Frustrating spins 1/2 on a polyhedron of 10 triangles and 1 quadrilateral

All 8 sites have spin s = 1/2. H = Σ J Sᵢ·Sⱼ over 17 bonds:
J = 1 on 1–2, 1–5, 1–7, 2–4, 3–4, 4–5, 4–8, 5–6, 6–7, 6–8
J = x on 2–3, 2–5, 2–7, 3–8, 5–7, 5–8, 7–8
As x rises from 0, bound the first point x* at which the ground state's total spin changes.

Bounds are rounded outwards (lower ones down, upper ones up), and the intercepts and slopes of the states' lines are rounded up. Percentages come from the printed bounds.

Write H = A + xB. For x ≤ 0, Lieb–Mattis applies to the sublattices {1,4,6} and {2,3,5,7,8}, of spins 3×1/2 = 3/2 and 5×1/2 = 5/2, so S = 1. Let E be the lowest energy with S = 1, and F that of the other 4 sectors. Certified diagonalization (<0.1 s) gives, at x = 0:
S | multiplets | energy ≥ | slope ⟨B⟩ ≤
0 | 14 | −3.421 | 0.395
1 | 28 | −3.867 | 1.577
2 | 20 | −2.506 | 1.597
3 | 7 | −0.377 | 1.642
4 | 1 | 2.499 | 1.751

Split B into solvable pieces, with S(…) summing spins:
  0.5 S(2,8)·S(3,5,7) ≥ −0.5×1×(3/2 + 1) = −1.25
  0.25 S(2,5,7)² ≥ 0.25×(1/2)×(3/2) = 0.1875; likewise S(5,7,8)²
  0.5 S₃·S(2,8) ≥ −0.5×(1/2)×(1 + 1) = −0.5
Pairs in several pieces get their full J: 2×0.5 = 1 on 2–3, 2–5, 2–7, 5–7 (and pairs equivalent by symmetry). Subtract the squares' s(s+1) terms, 1.5×0.75 = 1.125. So B ≥ −1.25 + 2×0.1875 − 0.5 − 1.125 = −2.5. By Weyl, F ≥ −3.421 − 2.5x while E's state at x = 0 gives E ≤ −3.866 + 1.577x, so x* ≥ 0.445/4.077 ≥ 0.109.

E and F are concave, so they lie above their chords and below their states' lines ⟨A⟩ + x⟨B⟩. The spin holds while one of E's lines is under F's chords, and has changed once one of F's lines is under E's chords. A coarse scan first finds the spin changed at x = 0.5, so start there.
x = 0.5: E ≥ −3.113 with line −3.807 + 1.39x, and F ≥ −3.365 (S = 0) with line −3.23 − 0.268x.
  −3.866 + 1.577x minus F's chord is −0.445 at 0 and 0.2875 at 0.5, so x* ≥ 0.5×0.445/0.7325 ≥ 0.303.
  −3.23 − 0.268x minus E's chord is 0.637 at 0 and −0.251 at 0.5, so x* ≤ 0.5×0.637/0.888 ≤ 0.359.
x = 0.33: E ≥ −3.359 with line −3.849 + 1.489x, and F ≥ −3.344 (S = 0) with line −3.35 + 0.021x.
  [0, 0.33] is safe: at worst, at 0.33, −3.357 < −3.344.
  −3.849 + 1.489x minus F's chord is −0.01363 at 0.33 and 0.2605 at 0.5, so x* ≥ 0.33 + 0.17×0.01363/0.27413 ≥ 0.3384.
  −3.35 + 0.021x minus E's chord is 0.01593 at 0.33 and −0.2265 at 0.5, so x* ≤ 0.33 + 0.17×0.01593/0.24243 ≤ 0.3412.
x = 0.343: E ≥ −3.3393 with line −3.8479 + 1.4832x, and F ≥ −3.3435 (S = 0) with line −3.3431 − 0.0007x.
  −3.8479 + 1.4832x minus F's chord is −0.014444 at 0.33 and 0.0043376 at 0.343, so x* ≥ 0.33 + 0.013×0.014444/0.0187816 ≥ 0.3399.
  −3.3431 − 0.0007x minus E's chord is 0.015669 at 0.33 and −0.0040401 at 0.343, so x* ≤ 0.33 + 0.013×0.015669/0.0197091 ≤ 0.3404.

So 0.3399 ≤ x* ≤ 0.3404. The width is 0.15% of the lower end, and Weyl's bound reached 32% of that end. To first order in x, S = 0 would cross at (−3.421 + 3.867)/(1.577 − 0.395) ≈ 0.377. Classical spins start to cant near 0.333. Further diagonalization finds a ground state with S = 0 at x = 0.342, 0.5 and 1; S = 1 at x = 1.5, 2, 3, 5 and 10.